Sums of squares for a spin-½ chain with XIZ and XXZ terms

Each site n ∈ ℤ has a spin ½, with Pauli matrices Xₙ, Yₙ, Zₙ, and

H = Σₙ [XₙZₙ₊₂ − XₙXₙ₊₁Zₙ₊₂].

Bound the ground-state energy per site, e, by writing H as a constant plus squares.

Bounds are rounded outwards (lower ones down, upper ones up). Gaps come from the printed numbers.

Term by term, e ≥ −2. Anticommuting terms do better, with a term shared among its translates where that helps: (X₁Z₃ − 0.5X₂X₃Z₄ − 0.5X₃X₄Z₅)² = 1.5, so e ≥ −√1.5 ≥ −1.225.

A square A†A has a nonnegative mean, and a Pauli string's lies in [−1, 1]. Write ≃ for equality once summed over translates.
A = 12 − Z₃ + 6X₁Z₃ − 2X₁X₂Z₃ − 6X₂X₃Z₄ − 6X₃X₄Z₅ has A†A = 257 − 12X₁ − 24X₂ − 24Z₃ + 4X₁X₂ + 144X₁Z₃ − 48X₁X₂Z₃ − 144X₂X₃Z₄ − 144X₃X₄Z₅ ≃ 257 − 36X₁ − 24Z₁ + 4X₁X₂ + 144X₁Z₃ − 336X₁X₂Z₃.
B = 4 + X₃ + 2X₁Z₃ + 2X₃Z₅ − X₁X₂Z₃ has B†B = 26 − 4X₂ + 8X₃ + 4Z₅ + 16X₁Z₃ + 16X₃Z₅ − 8X₁X₂Z₃ ≃ 26 + 4X₁ + 4Z₁ + 32X₁Z₃ − 8X₁X₂Z₃.
The summand of H is then ≃ 0.0025 A†A + 0.02 B†B − 1.1625 + 0.01 X₁ − 0.02 Z₁ − 0.01 X₁X₂, so e ≥ −1.1625 − 0.01 − 0.02 − 0.01 = −1.2025.

Matrix-product states of bond dimension χ give e ≤ −0.980 (χ = 2), −1.046 (χ = 4) and −1.048 (χ = 8 to 32). From its unrounded means, the best has ⟨A†A⟩ = 29.796 and ⟨B†B⟩ = 3.0. With their weights these contribute 0.074 + 0.060 = 0.134 to its excess of about 0.155 over −1.2025, and the leftover strings the rest. The best product state found has −0.870, which puts the correlation energy at about 0.178. Gaps to −1.048 below are fractions of that.

A semidefinite program finds the best squares built from all strings, of limited length, in a window of sites, with leftover terms of H bounded by their size:

most factors | most sites spanned | window | strings | e ≥ | gap | time
1 | 1 | 4 | 13 | −2 | 535% | 0.02 s
1 | 1 | 12 | 37 | −2 | 535% | 0.03 s
2 | 2 | 4 | 40 | −1.339 | 163% | 0.05 s
2 | 2 | 10 | 112 | −1.313 | 149% | 0.5 s
2 | 3 | 6 | 100 | −1.121 | 41% | 0.4 s
3 | 3 | 4 | 112 | −1.339 | 163% | 0.2 s
3 | 3 | 6 | 208 | −1.086 | 21% | 4 s
2 | 3 | 10 | 184 | −1.111 | 35% | 2 s

So −1.086 ≤ e ≤ −1.048. The lower bound comes from the row (3, 3, 6), by a separate certificate that is not printed. The row (2, 3, 6) falls from −1.121 to −1.202 when the squares may not use Xₙ anywhere, −1.168 without XₙZₙ₊₁, −1.159 without Zₙ, −1.143 without XₙXₙ₊₁, −1.141 without XₙYₙ₊₂, −1.136 without XₙZₙ₊₂, −1.134 without YₙZₙ₊₁ and −1.132 without YₙZₙ₊₂. Other strings, which it uses no more than these, were not tested.

uncertified mean | best row's optimum | trial state
XₙZₙ₊₂ | −0.618 | −0.590
XₙXₙ₊₁Zₙ₊₂ | 0.467 | 0.459
Xₙ | −0.590 | −0.640
Zₙ | 0.476 | 0.525
XₙXₙ₊₁ | 0.315 | 0.392